A particle in a polyiamond of 46 triangles

·· ·· ·· ▲A ·· ▲B ·· ▲C ·· ··
·· ▼D ▲E ▼F ▲G ▼H ▲I ▼J ▲K ··
▼L ▲M ▼N ▲O ▼P ▲Q ▼R ▲S ▼T ▲U
▲V ▼W ▲X ▼Y ▲Z ▼a ▲b ▼c ▲d ▼e
▼f ▲g ▼h ▲i ▼j ▲k ▼l ▲m ▼n ··
·· ▼o ▲p ▼q ·· ▼r ▲s ▼t ·· ··

These equilateral triangles of side 1 are joined along their common edges. Bound the lowest eigenvalue λ₁ of the continuum −∇² with hard walls. How much must be known about the higher levels?

Bounds are rounded outwards (lower ones down, upper ones up), and the tabulated levels μ are rounded down and Ritz values up. Gaps come from the printed bounds.

The area is 23√3/2, so Faber–Krahn gives λ₁ ≥ 0.9121. Along the three lattice directions, chord lengths ℓ are at most (6, 5, 5) in Q, Z, a and j; (5, 5, 5) in O, P and Y; (6, 5, 4) in R and i. Each chord costs at least π²/ℓ², |∇ψ|² is 2/3 of the three squared derivatives' sum, and no triangle, listed or not, has a smaller Σ1/ℓ² than the first, so λ₁ ≥ (2π²/3)(1/36 + 1/25 + 1/25) ≥ 0.7091.

Crouzeix–Raviart functions are linear on each triangle and match only at edge midpoints. Their lowest level μ obeys μu = 16u − 4s, where s sums u over the other edges of an edge's two triangles. By Collatz–Wielandt, the largest s/u for any positive u on the 58 inner edges bounds μ from below:

edge | u | s | s/u ≤
AF | 24 | 39 + 50 = 89 | 3.709
BH | 27 | 52 + 48 = 100 | 3.704
CJ | 16 | 39 + 21 = 60 | 3.750
DE | 24 | 39 + 48 = 87 | 3.625
EF | 39 | 24 + 24 + 48 + 50 = 146 | 3.744
EN | 48 | 24 + 39 + 49 + 69 = 181 | 3.771
FG | 50 | 24 + 39 + 52 + 71 = 186 | 3.720
GH | 52 | 27 + 50 + 71 + 48 = 196 | 3.770
GP | 71 | 50 + 52 + 81 + 85 = 268 | 3.775
HI | 48 | 27 + 52 + 39 + 62 = 180 | 3.750
IJ | 39 | 16 + 48 + 62 + 21 = 147 | 3.770
IR | 62 | 48 + 39 + 80 + 66 = 233 | 3.759
JK | 21 | 16 + 39 + 24 = 79 | 3.762
KT | 24 | 21 + 46 + 22 = 89 | 3.709
LM | 24 | 49 + 41 = 90 | 3.750
MN | 49 | 48 + 24 + 41 + 69 = 182 | 3.715
MW | 41 | 24 + 49 + 28 + 52 = 153 | 3.732
NO | 69 | 48 + 49 + 81 + 81 = 259 | 3.754
OP | 81 | 71 + 69 + 81 + 85 = 306 | 3.778
OY | 81 | 69 + 81 + 72 + 84 = 306 | 3.778
PQ | 85 | 71 + 81 + 80 + 89 = 321 | 3.777
QR | 80 | 62 + 85 + 89 + 66 = 302 | 3.775
Qa | 89 | 85 + 80 + 88 + 83 = 336 | 3.776
RS | 66 | 62 + 80 + 46 + 61 = 249 | 3.773
ST | 46 | 24 + 66 + 61 + 22 = 173 | 3.761
Sc | 61 | 66 + 46 + 69 + 48 = 229 | 3.755
TU | 22 | 24 + 46 + 12 = 82 | 3.728
Ue | 12 | 22 + 23 = 45 | 3.750
VW | 28 | 41 + 12 + 52 = 105 | 3.750
Vf | 12 | 28 + 17 = 45 | 3.750
WX | 52 | 41 + 28 + 72 + 55 = 196 | 3.770
XY | 72 | 81 + 52 + 55 + 84 = 272 | 3.778
Xh | 55 | 52 + 72 + 36 + 47 = 207 | 3.764
YZ | 84 | 81 + 72 + 88 + 76 = 317 | 3.774
Za | 88 | 89 + 84 + 76 + 83 = 332 | 3.773
Zj | 76 | 84 + 88 + 56 + 58 = 286 | 3.764
ab | 83 | 89 + 88 + 69 + 67 = 313 | 3.772
bc | 69 | 61 + 83 + 67 + 48 = 259 | 3.754
bl | 67 | 83 + 69 + 54 + 45 = 251 | 3.747
cd | 48 | 61 + 69 + 23 + 26 = 179 | 3.730
de | 23 | 12 + 48 + 26 = 86 | 3.740
dn | 26 | 48 + 23 + 25 = 96 | 3.693
fg | 17 | 12 + 36 + 16 = 64 | 3.765
gh | 36 | 55 + 17 + 16 + 47 = 135 | 3.750
go | 16 | 17 + 36 + 7 = 60 | 3.750
hi | 47 | 55 + 36 + 56 + 30 = 177 | 3.766
ij | 56 | 76 + 47 + 30 + 58 = 211 | 3.768
iq | 30 | 47 + 56 + 10 = 113 | 3.767
jk | 58 | 76 + 56 + 54 + 33 = 219 | 3.776
kl | 54 | 67 + 58 + 33 + 45 = 203 | 3.760
kr | 33 | 58 + 54 + 12 = 124 | 3.758
lm | 45 | 67 + 54 + 25 + 21 = 167 | 3.712
mn | 25 | 26 + 45 + 21 = 92 | 3.680
mt | 21 | 45 + 25 + 9 = 79 | 3.762
op | 7 | 16 + 10 = 26 | 3.715
pq | 10 | 30 + 7 = 37 | 3.700
rs | 12 | 33 + 9 = 42 | 3.500
st | 9 | 21 + 12 = 33 | 3.667

So μ ≥ 16 − 4×34/9 = 8/9, from OP, OY and XY. Liu's bound 1/λ₁ ≤ 1/μ + (0.1893h)² allows for what such functions miss on triangles of side h. With h = 1 it gives λ₁ ≥ 0.8614. From above, take a continuous piecewise linear ψ with these values on the lattice with h = 1/2, where dots lie on the wall:

                 ·       ·       ·
               ·   ·   ·   ·   ·   ·
     ·   ·   ·   2   ·   3   ·   2   ·
       ·   2   5   7   8   7   6   4   ·
 ·   ·   ·   7  11  13  13  12   9   5   ·
   ·   2   7  12  16  17  17  14  10   5   ·
     ·   6  12  16  19  19  17  13   8   3   ·
   ·   5  10  14  17  19  18  15  10   5   ·
 ·   3   7  11  14  15  16  14  11   6   ·
   ·   3   7   9   9  10  11   9   5   ·
     ·   3   5   5   ·   5   6   4   ·
       ·   2   2   ·   ·   2   2   ·
         ·   ·   ·       ·   ·   ·

With Σψ² = 7612 and Σψψ′ = 21209 over neighbouring pairs, λ₁ ≤ 32(22836 − 21209)/(22836 + 21209) ≤ 1.183. On finer meshes, the same two methods give:

h | edges | μ | lower | upper | gap/upper | time
1/2 | 254 | 1.038 | 1.028 | 1.172 | 12% | 9 ms
1/4 | 1060 | 1.073 | 1.070 | 1.126 | 5.0% | 20 ms
1/8 | 4328 | 1.087 | 1.086 | 1.109 | 2.1% | 60 ms
1/16 | 17488 | 1.09329 | 1.0931 | 1.1022 | 0.83% | 1.0 s (also bounding λ₂ to λ₅)

The finest mesh also proves λ₂ ≥ ρ = 2.41. For a normalized trial state u of energy Λ < ρ and a field σ with div σ = −Λu, let η² = ∫|σ − ∇u|². Lehmann–Goerisch gives 1/λ₁ ≤ 1/Λ + ρη²/(Λ²(ρ − Λ)).

degree | triangles | η² | lower | upper Λ | gap/upper | time
2 | 184 | 0.0173 | 1.078 | 1.110 | 2.9% | 20 ms
4 | 184 | 0.00453 | 1.0921 | 1.10044 | 0.76% | 30 ms
2 | 320, graded | 0.00221 | 1.0954 | 1.099543 | 0.38% | 20 ms
4 | 456, graded | 2.1×10⁻⁵ | 1.097611 | 1.097650 | 0.0036% | 60 ms

Keep degree 4 without grading, whose lowest Ritz values are 1.1005, 2.419, 2.998 and 4.134. With n states, ρ must bound level n + 1 and exceed the n-th of these.

n | source of ρ | ρ | λ₁ ≥ | gap/1.1005
1 | two equal discs (Krahn–Szegő) | 1.82 | 1.089 | 1.0%
1 | h = 1/2 | 2.29 | 1.0917 | 0.80%
1 | h = 1/4 | 2.37 | 1.0920 | 0.77%
1 | h = 1/16 | 2.41 | 1.0921 | 0.76%
2 | h = 1/16 | 2.97 | 1.0932 | 0.66%
4 | h = 1/16 | 4.98 | 1.0946 | 0.54%